Quantum bond vibrations in a C₁₄H₈ skeleton with two four-membered rings, one six-membered ring and one seven-membered ring

In a Su–Schrieffer–Heeger model without Coulomb terms, 14 π electrons in all, each of spin ½, move on 14 carbon atoms, bonded along 1–2–3–4–5–6–7–8–9–10–11–1, 2–10, 5–8, 7–14–13–12–9. The one-electron matrix h has −t on each of the 17 bonds, and each t is the coordinate of its own untruncated oscillator, with the potential (t − 1)²/κ and the quantum ω. In units of an unstrained bond's hopping, κ = 0.5 and ω = 0.1. Enclose the ground energy E, counted from the free oscillators' zero-point energy.

Bounds are rounded outwards (lower ones down, upper ones up), and both terms of a bond's energy are rounded so as to lower it. The tables' gaps come from the printed numbers.

At t = 1, det(x + h) = x²(x + 1)(x¹¹ − x¹⁰ − 16x⁹ + 16x⁸ + 90x⁷ − 90x⁶ − 212x⁵ + 210x⁴ + 193x³ − 187x² − 37x + 31). The occupied Hückel levels are −2.564, −2.159, −1.696, −1.196, −1.137, −0.424, 0, which give −18.352. A Lewis structure that doubles 1–11, 2–10, 3–4, 5–6, 7–14, 8–9, 12–13, at t = 1.5, gives E ≤ −7·2.5 = −17.5.

At any geometry the electrons' energy is at least −tr|X|, with X = h − μ, and tr|X| ≤ tr(A + XA⁻¹X)/2 for every matrix A > 0. That is quadratic in the t's, so H lies above a set of softened harmonic oscillators. For μ = 0 and a diagonal A, each atom adds −A/2. A bond gains −ct², with c the mean of 1/A on its two atoms, and its ground energy is −c/(1 − κc) + (ω/2)(√(1 − κc) − 1).
A = 2.1, as in McClelland's bound, gives E ≥ −14·1.05 − 17(0.625 + 0.0064) = −25.4338. Better, take A = 1.9 on the eight atoms with two bonds and 2.3 on the six atoms with three bonds:
four bonds of type 2–2: c = 10/19, 1 − κc = 14/19, energy −0.7143 − 0.0071
eight bonds of type 2–3: c = 210/437, 1 − κc = 332/437, energy −0.6326 − 0.0065
five bonds of type 3–3: c = 10/23, 1 − κc = 18/23, energy −0.5556 − 0.0058
So E ≥ −(8·1.9 + 6·2.3)/2 − 4·0.7214 − 8·0.6391 − 5·0.5614 = −25.3054.

From above, relaxing the bonds to t = 1 + κp, with p the bond order, moves the levels to −3.22, −2.68, −2.21, −1.53, −1.50, −0.73, −0.11, at an elastic cost of 2.862. From the unrounded levels, that determinant gives E ≤ −21.116, and mixing in states with one phonon and one electron–hole pair gives E ≤ −21.168 (20 ms). The unrounded levels' HOMO–LUMO gap goes from 0 to 0.315. The tables give upper minus lower bound relative to the upper bound's gain over Hückel, here 2.816. The choice A = |X|, with μ at the Fermi level, makes the inequality exact at one geometry. At the relaxed one its diagonal is 1.50, 1.82, 1.70, 1.63, 1.92, 1.33, 1.96, 1.75, 2.05, 1.69, 1.56, 1.65, 1.77, 1.67. The first two rows are worked above, and the last bound is a separate certificate with a full matrix A.
A | E ≥ | gap
a number | −25.4338 | 151%
by number of bonds | −25.3054 | 147%
|X| with every t ≈ 1.27 | no bound: A is singular | undefined
|X| at the relaxed geometry | no bound: the oscillators are unstable | undefined
optimized (50 ms) | −21.541 | 13%

The optimized A leaves frequencies of 0.12 to 0.89 times ω. Against the determinant it loses 0.425, 34% of that in the potential's minimum and 66% in zero-point energy, while the phonon admixture gains 0.052. Uncertified:
bonds | relaxed t | mean t in the lower bound
1–2 | 1.05 | 1.19
1–11 | 1.47 | 1.34
2–3 | 1.30 | 1.33
2–10 | 1.35 | 1.18
3–4 | 1.34 | 1.30
4–5 | 1.28 | 1.31
5–6 | 1.36 | 1.30
5–8 | 1.11 | 1.14
6–7 | 1.15 | 1.19
7–8 | 1.26 | 1.25
7–14 | 1.35 | 1.32
8–9 | 1.32 | 1.30
9–10 | 1.24 | 1.25
9–12 | 1.25 | 1.25
10–11 | 1.08 | 1.23
12–13 | 1.37 | 1.36
13–14 | 1.29 | 1.30

one change | range of relaxed t | E ≥, relaxed A | E ≥, optimized A | E ≤ | gap
ω = 0.03 | as above | unstable | −21.338 | −21.133 | 7.4%
ω = 0.3 | as above | unstable | −22.041 | −21.254 | 27%
ω = 0.5 | as above | unstable | −22.468 | −21.324 | 38%
ω = 1 | as above | unstable | −23.391 | −21.460 | 62%
κ = 0.1 | 1.02 to 1.09 | unstable | −19.065 | −18.905 | 29%
κ = 0.2 | 1.03 to 1.18 | unstable | −19.693 | −19.462 | 21%
κ = 0.3 | 1.04 to 1.27 | unstable | −20.309 | −20.025 | 17%
κ = 1.2 | 1.04 to 2.19 | unstable | −25.943 | −25.379 | 8.0%
κ = 1.5 | 1.03 to 2.49 | unstable | −27.867 | −27.255 | 6.9%